A quantum dot of 21 unit cubes in four layers

Layer 1:
· · · · ·
· · · A ·
· · · · ·
B · · · ·
· · · · ·

Layer 2:
· C · · ·
· D · E F
G H · I ·
J K · · ·
L M · · ·

Layer 3:
· · · · ·
· · N O ·
· P Q R ·
· S · · ·
· · · · ·

Layer 4:
· · · · ·
· · T · ·
· · U · ·
· · · · ·
· · · · ·

Layers are stacked along z, with x to the right and y up the page. Bound the lowest eigenvalue λ of the continuum −∇² in the union of A to U, with ψ = 0 on its surface. How is the kinetic energy shared between the directions?

Bounds, including the ranges in percent, are rounded outwards (lower ones down, upper ones up). Gaps and those ranges come from the printed bounds.

Enlarging the dot lowers λ, so the enclosing 5×5×4 box gives λ ≥ π²(1/25 + 1/25 + 1/16) ≥ 1.406. The ball of the same volume 21, with a radius just under 1.7115, lies lower too (Faber–Krahn), so λ ≥ π²/1.7115² ≥ 3.369. Along a wall-to-wall chord of length ℓ, the kinetic energy is at least π²/ℓ² per unit probability. Summed over the axis-parallel chords through a point, 1/ℓ² is 1/25 + 1/4 + 1/4 = 27/50 in H and K; 1/9 + 1/4 + 1/4 = 11/18 in E, J, O, P, Q and R; 1/4 + 1/4 + 1/4 = 3/4 in N; 1/25 + 1/4 + 1 = 129/100 in M; 1/9 + 1/4 + 1 = 49/36 in G and L; 1/4 + 1/4 + 1 = 3/2 in I, S, T and U; and no less in A, B, C, D and F. So λ ≥ 27π²/50 ≥ 5.329.

A plane section, which costs at least its own lowest level (certified separately), can replace two of the chords. Each cube then pays for its section and for the chord normal to it.

normal | sections and their lower bounds | a cheapest cube | λ ≥
x | CDHKMPS 4.48; AEIOR 4.69; NQTU 4.93; BGJL 8.10; F 19.73 | P: 4.48 + π²/9 | 5.57
y | GHIPQRU 7.31; AEFNOT 7.53; BJKS 8.58; LM 12.33; C, D 19.73 | H: 7.31 + π²/25 | 7.70
z | CDGHJKLM 3.49; NOPQRS 4.66; EFI 9.58; TU 12.33; A, B 19.73 | O: 4.66 + π²/9 | 5.75

The inscribed 2×3×1 box GHJKLM gives λ ≤ 49π²/36 ≤ 13.44. A better trial state mixes the normalized ground states of four boxes, each extended by zero: u₁ on GHJKLM (2×3×1, level 13.44), u₂ on HKPS (1×2×2, level 14.81), u₃ on CDHKM (1×5×1, level 20.14) and u₄ on BJ (1×1×2, level 22.21). Where they overlap, (∫uᵢuⱼ, ∫∇uᵢ·∇uⱼ) is (0.291, 1.77) for u₁u₂; (0.440, 5.59) for u₁u₃; (0.258, 1.56) for u₁u₄; (0.443, 5.63) for u₂u₃. These are rounded to the safe side, and ψ = 10u₁ + 6u₂ − u₃ + 2u₄ has ∫ψ² ≥ 172.124 and ∫|∇ψ|² ≤ 2081.58, so λ ≤ 12.10.

Hersch's method gives each shared face its own number p, and adds p∫ψ² over that face to the energy on one side and −p∫ψ² on the other, which changes nothing in total. Each cube then separates into intervals with these Robin coefficients at their ends (∞ at walls), and λ is at least the lowest cube's level. The table gives each interval's two coefficients and its ground state, with rounded constants and coordinates measured within the cube, and adds up the exact levels, each rounded down.

cube | x ends: ground state | y | z | level ≥
A | (∞, ∞): sin(πx) | (∞, ∞): sin(πy) | (∞, −3.2): sinh(3.19z) | 9.86 + 9.86 − 10.18 = 9.54
B | (∞, ∞): sin(πx) | (∞, ∞): sin(πy) | (∞, −3.2): sinh(3.19z) | 9.86 + 9.86 − 10.18 = 9.54
C | (∞, ∞): sin(πx) | (−3.2, ∞): sinh(3.19(1−y)) | (∞, ∞): sin(πz) | 9.86 − 10.18 + 9.86 = 9.54
D | (∞, ∞): sin(πx) | (−3.2, 3.2): exp(−3.2y) | (∞, ∞): sin(πz) | 9.86 − 10.24 + 9.86 = 9.48
E | (∞, 3.2): sin(2.48x) | (0.7, ∞): sin(1.92(1−y)) | (3.2, −1.1): sinh(0.924z + 0.30) | 6.15 + 3.68 − 0.86 = 8.97
F | (−3.2, ∞): sinh(3.19(1−x)) | (∞, ∞): sin(πy) | (∞, ∞): sin(πz) | −10.18 + 9.86 + 9.86 = 9.54
G | (∞, −1.6): sinh(1.43x) | (−0.5, ∞): sin(1.17(1−y)) | (∞, ∞): sin(πz) | −2.04 + 1.35 + 9.86 = 9.17
H | (1.6, ∞): sin(2.20(1−x)) | (0, 3.2): cos(1.21y) | (∞, 0.1): sin(1.63z) | 4.83 + 1.46 + 2.66 = 8.95
I | (∞, ∞): sin(πx) | (∞, −0.7): sin(0.921y) | (∞, −1.5): sinh(1.29z) | 9.86 + 0.84 − 1.66 = 9.04
J | (∞, −0.6): sin(1.05x) | (1.8, 0.5): cos(1.31y − 0.94) | (3.2, ∞): sin(2.48(1−z)) | 1.10 + 1.71 + 6.15 = 8.96
K | (0.6, ∞): sin(1.88(1−x)) | (2, 0): cos(1.08(1−y)) | (∞, 1.2): sin(2.09z) | 3.53 + 1.15 + 4.37 = 9.05
L | (∞, −0.2): sin(1.43x) | (∞, −1.8): sinh(1.68y) | (∞, ∞): sin(πz) | 2.05 − 2.82 + 9.86 = 9.09
M | (0.2, ∞): sin(1.69(1−x)) | (∞, −2): sinh(1.92y) | (∞, ∞): sin(πz) | 2.85 − 3.67 + 9.86 = 9.04
N | (∞, 0.3): sin(1.74x) | (−0.6, ∞): sin(1.05(1−y)) | (∞, 1.7): sin(2.22z) | 3.03 + 1.10 + 4.94 = 9.07
O | (−0.3, ∞): sin(1.35(1−x)) | (0.2, ∞): sin(1.69(1−y)) | (1.1, ∞): sin(2.06(1−z)) | 1.82 + 2.85 + 4.24 = 8.91
P | (∞, 0): sin(πx/2) | (1.1, ∞): sin(2.06(1−y)) | (−0.1, ∞): sin(1.50(1−z)) | 2.46 + 4.24 + 2.26 = 8.96
Q | (0, 0.1): cos(0.311x) | (∞, 0.6): sin(1.88y) | (∞, 2.1): sin(2.31z) | 0.09 + 3.53 + 5.33 = 8.95
R | (−0.1, ∞): sin(1.50(1−x)) | (∞, −0.2): sin(1.43y) | (1.5, ∞): sin(2.17(1−z)) | 2.26 + 2.05 + 4.72 = 9.03
S | (∞, ∞): sin(πx) | (∞, −1.1): sinh(0.553y) | (−1.2, ∞): sinh(0.790(1−z)) | 9.86 − 0.31 − 0.63 = 8.92
T | (∞, ∞): sin(πx) | (−0.4, ∞): sin(1.26(1−y)) | (−1.7, ∞): sinh(1.55(1−z)) | 9.86 + 1.59 − 2.42 = 9.03
U | (∞, ∞): sin(πx) | (∞, 0.4): sin(1.79y) | (−2.1, ∞): sinh(2.03(1−z)) | 9.86 + 3.20 − 4.12 = 8.94

Hence λ ≥ 8.91, set by O, which beats the planes' 7.70. Subdividing tightens this. Each row below uses the optimal p on its grid for the lower bound, and Rayleigh–Ritz with piecewise triquadratic functions for the upper one. Graded parts grow as 1:3:5 from both ends.

parts per side | numbers p | functions | lower | upper | gap/upper | time
1 | 26 | 53 | 9.01 | 11.06 | 19% | 10 ms
2 equal | 356 | 819 | 9.79 | 10.88 | 10% | 70 ms
4 equal | 3440 | 8519 | 10.28 | 10.78 | 4.6% | 0.9 s
4 graded | 3440 | 8519 | 10.39 | 10.75 | 3.3% | 0.7 s
6 graded | 12276 | 31163 | 10.55 | 10.74 | 1.8% | 6.0 s

Let T be the ground state's kinetic energy along one axis. Multiplying that term by t is the same as dividing lengths along the axis by √t, and the new level is at most 10.74 + (t − 1)T.

axis | t | lower | upper | hence
x | 0.64 | 8.83 | 9.12 | T ≤ 5.31
x | 1.44 | 11.91 | 12.32 | T ≥ 2.65
y | 0.64 | 9.48 | 9.84 | T ≤ 3.50
y | 1.44 | 11.16 | 11.49 | T ≥ 0.954
z | 0.64 | 8.48 | 8.70 | T ≤ 6.28
z | 1.44 | 12.02 | 12.45 | T ≥ 2.90

With 10.55 ≤ λ ≤ 10.74, T is 24% to 51% of λ along x (the best trial state has 37.1%), 8% to 34% of λ along y (the best trial state has 20.9%) and 27% to 60% of λ along z (the best trial state has 42.0%).